Casimir bounds for V₁₁ as an 11-site fragment of the face-centred cubic lattice

All 11 sites are V⁴⁺ (s = 1/2). H = Σ J Sᵢ·Sⱼ over 20 bonds (model values, cm⁻¹):
J = 40 on 1–2, 2–5, 2–6, 3–4, 3–7, 3–8, 5–6, 5–7, 5–9, 5–10, 6–8, 6–9, 6–10, 7–8, 7–10, 7–11, 8–10, 8–11, 9–10, 10–11
Bound E₀, the lowest of its 2048 energies, by splitting H into solvable pieces.

Bounds are rounded outwards (lower ones down, upper ones up). Gaps, the slack and its shares come from the printed numbers.

If H is a sum of pieces, E₀ is at least the sum of their lowest eigenvalues. S(A) sums the spins on the sites A, so S(A)² = Σ s(s+1) + 2Σ Sᵢ·Sⱼ. Two such spins of sizes a and b, coupled to c (written a ⊗ b → c), have S(A)·S(B) = [c(c+1) − a(a+1) − b(b+1)]/2. Images are under the 4 symmetries generated by (5 6)(7 8) and (1 4)(2 3)(5 7)(6 8)(9 11).

Minimizing each bond, E₀ ≥ −20×40×(1/2)×(1/2 + 1) = −600. That would need S₁₀·S(5…9,11) = −6×0.75 = −4.5, below its minimum −2.

A star is a site with some of its neighbours. A linear program shares the couplings among stars:
  20 S₁₀·S(5…9,11) ≥ −20×(1/2)×(3 + 1) = −40
  20 S₅·S(2,6,7,9,10) ≥ −20×(1/2)×(5/2 + 1) = −35; likewise S₆·S(2,5,8,9,10), S₇·S(3,5,8,10,11) and S₈·S(3,6,7,10,11)
  20 S₉·S(5,6,10) ≥ −20×(1/2)×(3/2 + 1) = −25; likewise S₁₁·S(7,8,10)
  20 S₂·S(1,5) ≥ −20×(1/2)×(1 + 1) = −20; likewise S₂·S(1,6), S₃·S(4,7) and S₃·S(4,8)
Pairs in several pieces get their full J: 2×20 = 40 on 1–2, 2–5, 5–6, 5–7, 5–9, 5–10, 9–10 (and pairs equivalent by symmetry). So E₀ ≥ −40 − 4×35 − 2×25 − 4×20 = −310. No weights do better: ⟨Sᵢ·Sⱼ⟩ = −0.75 on 1–2, 3–4; −0.25 on 2–5, 2–6, 3–7, 3–8, 5–6, 5–10, 6–10, 7–8, 7–10, 8–10; −0.625 on 5–7, 6–8; −0.375 on 5–9, 6–9, 7–11, 8–11; −0.5 on 9–10, 10–11 obeys all such inequalities at this energy. But it makes S(5,6,9,10)² = 3 + 2×(−3×0.25 − 2×0.375 − 0.5) = −1, below its minimum 0.

Adding triangles and tetrahedra:
  40 S₂·S(1,5,6) ≥ −40×(1/2)×(3/2 + 1) = −50; likewise S₃·S(4,7,8)
  20 S(5,6,9)² ≥ 20×(1/2)×(3/2) = 15; likewise S(7,8,11)²
  20 S(5,7,10)² ≥ 20×(1/2)×(3/2) = 15; likewise S(6,8,10)²
  40 S₁₀·S(9,11) ≥ −40×(1/2)×(1 + 1) = −40
Subtract the squares' s(s+1) terms, 240×0.75 = 180. So E₀ ≥ −2×50 + 2×15 + 2×15 − 40 − 180 = −260. Bicliques such as S(5,6)·S(2,9,10) gain nothing.

S(A)², S(B)² and S(A)·S(B) commute, so mixed pieces are solvable too, bonded or not:
  17.1 S₅·S(2,6,7,9,10) + 2.85 S(2,6,7,9,10)² is least at 1/2 ⊗ 3/2 → 1: 17.1×(−1.25) + 2.85×3.75 = −10.6875 [4 images]
  −5.7 S₂·S(5,7,9,10) + 1.45 S(5,7,9,10)² is least at 1/2 ⊗ 0 → 1/2: −5.7×0 + 1.45×0 = 0 [4 images]
  22.9 S₂·S(1,5,6) + 1.9 S(1,5,6)² is least at 1/2 ⊗ 3/2 → 1: 22.9×(−1.25) + 1.9×3.75 = −21.5 [2 images]
  −4.8 S₅·S(8,10,11) + 4.25 S(8,10,11)² is least at 1/2 ⊗ 1/2 → 1: −4.8×0.25 + 4.25×0.75 = 1.9875 [4 images]
  5.8 S₉·S(5,6,10) + S(5,6,10)² is least at 1/2 ⊗ 1/2 → 0: 5.8×(−0.75) + 0.75 = −3.6 [2 images]
  17.1 S₁·S₂ ≥ −17.1×(1/2)×(1/2 + 1) = −12.825; likewise S₃·S₄
  −3.8 S₁·S₅ ≥ −3.8×(1/2)×(1/2) = −0.95; likewise S₁·S₆, S₄·S₇ and S₄·S₈
  −1.8 S₅·S₈ ≥ −1.8×(1/2)×(1/2) = −0.45; likewise S₆·S₇
  −3.8 S₅·S₁₁ ≥ −3.8×(1/2)×(1/2) = −0.95; likewise S₆·S₁₁, S₇·S₉ and S₈·S₉
Pairs in several pieces get their full J: 22.9 + 17.1 = 40 on 1–2; 3.8 − 3.8 = 0 on 1–5; 22.9 + 17.1 + 5.7 − 5.7 = 40 on 2–5; 5.7 − 5.7 = 0 on 2–7; 2×5.7 − 2×5.7 = 0 on 2–9, 2–10; 2×17.1 + 3.8 + 2 = 40 on 5–6; 2×17.1 + 2×2.9 = 40 on 5–7; 2×5.7 − 1.8 − 2×4.8 = 0 on 5–8; 17.1 + 8.5 + 5.8 + 5.7 + 2.9 = 40 on 5–9; 17.1 + 8.5 + 2×5.7 + 2×2.9 + 2 − 4.8 = 40 on 5–10; 5.7 + 2.9 − 3.8 − 4.8 = 0 on 5–11; 2×8.5 + 5.8 + 2×5.7 + 2×2.9 = 40 on 9–10 (and pairs equivalent by symmetry). Subtract the squares' s(s+1) terms, 148.6×0.75 = 111.45. So E₀ ≥ −4×10.6875 − 2×21.5 + 4×1.9875 − 2×3.6 − 2×12.825 − 4×0.95 − 2×0.45 − 4×0.95 − 111.45 = −230.6.

Any state's mean energy bounds E₀ from above. A collinear state with 2, 4, 7, 8, 9 down frustrates 5–6, 5–10, 6–10, 7–8, 10–11 and gives −15×10 + 5×10 = −100. In a coupled state Sᵢ acts as gᵢS(A) (projection theorem), with g = 1 at first. Joining A to B adds the energy K times the product S(A)·S(B), where K = Σ J gᵢgⱼ over the bonds between them:
  Align S(5,8) to 1: g = 1/2.
  Align S(6,7) to 1: g = 1/2.
  Align S(9,11) to 1: g = 1/2.
  S₃ with S₄, 1/2 ⊗ 1/2 → 0: product (0 − 0.75 − 0.75)/2 = −0.75, K = 40, energy −30.
  S₁ with S₂, 1/2 ⊗ 1/2 → 0: product (0 − 0.75 − 0.75)/2 = −0.75, K = 40, energy −30.
  S(5,8) with S(6,7), 1 ⊗ 1 → 0: product (0 − 2 − 2)/2 = −2, K = 4×40×(1/2)×(1/2) = 40, energy −80.
  S(9,11) with S₁₀, 1 ⊗ 1/2 → 1/2: product (0.75 − 2 − 0.75)/2 = −1, K = 2×40×(1/2) = 40, energy −40.
So E₀ ≤ −2×30 − 80 − 40 = −180, with S = 1/2 carried by S(9,10,11).

method | certified E₀ | relative gap to −196.69
20 bonds | ≥ −600.00 | 205%
+ 177 stars | ≥ −310.00 | 58%
+ 14 triangles and tetrahedra | ≥ −260.00 | 32%
+ 27 bicliques | ≥ −260.00 | 32%
28 pieces as above | ≥ −230.60 | 17%
best mixed pieces found on pairs, ≤ 6 connected sites, stars or bicliques (<0.1 s) | ≥ −224.40 | 14%
SDP, ⟨O†O⟩ ≥ 0 for O linear in the spins (22 moments, <0.1 s) | ≥ −322.51 | 64%
SDP, O quadratic (322 moments, 0.1 s) | ≥ −202.77 | 3.1%
collinear | ≤ −100.00 | 49%
coupled | ≤ −180.00 | 8.5%
diagonalization (blocks ≤ 165, <0.1 s) | −196.70 to −196.69 | 0

Uncertified ⟨Sᵢ·Sⱼ⟩, averaged over images, in the ground state (coupled state in brackets): −0.634 (−0.750) on 1–2, −0.208 (0.000) on 2–5, −0.012 (−0.500) on 5–6, −0.448 (−0.500) on 5–7, −0.241 (0.000) on 5–9, −0.090 (0.000) on 5–10, −0.285 (−0.500) on 9–10. The last split's slack, −196.69 + 230.6 = 33.91, divides among its pieces by how far their means in that state (from unrounded correlations) exceed their minima:
piece | mean | minimum | share with images
−4.8 S₅·S(8,10,11) + 4.25 S(8,10,11)² | 3.85 | 1.9875 | 22%
17.1 S₅·S(2,6,7,9,10) + 2.85 S(2,6,7,9,10)² | −9.15 | −10.6875 | 18%
22.9 S₂·S(1,5,6) + 1.9 S(1,5,6)² | −18.7 | −21.5 | 17%
−5.7 S₂·S(5,7,9,10) + 1.45 S(5,7,9,10)² | 1.2 | 0 | 14%
17.1 S₁·S₂ | −10.84 | −12.825 | 12%
5.8 S₉·S(5,6,10) + S(5,6,10)² | −2.6 | −3.6 | 6%
−3.8 S₅·S₁₁ | −0.54 | −0.95 | 5%
−3.8 S₁·S₅ | −0.57 | −0.95 | 4%
−1.8 S₅·S₈ | −0.08 | −0.45 | 2%

Diagonalization finds S = 1/2 for the ground state. It puts other total spins, led by 3/2, above −170.04, so at least 26.65 cm⁻¹ higher.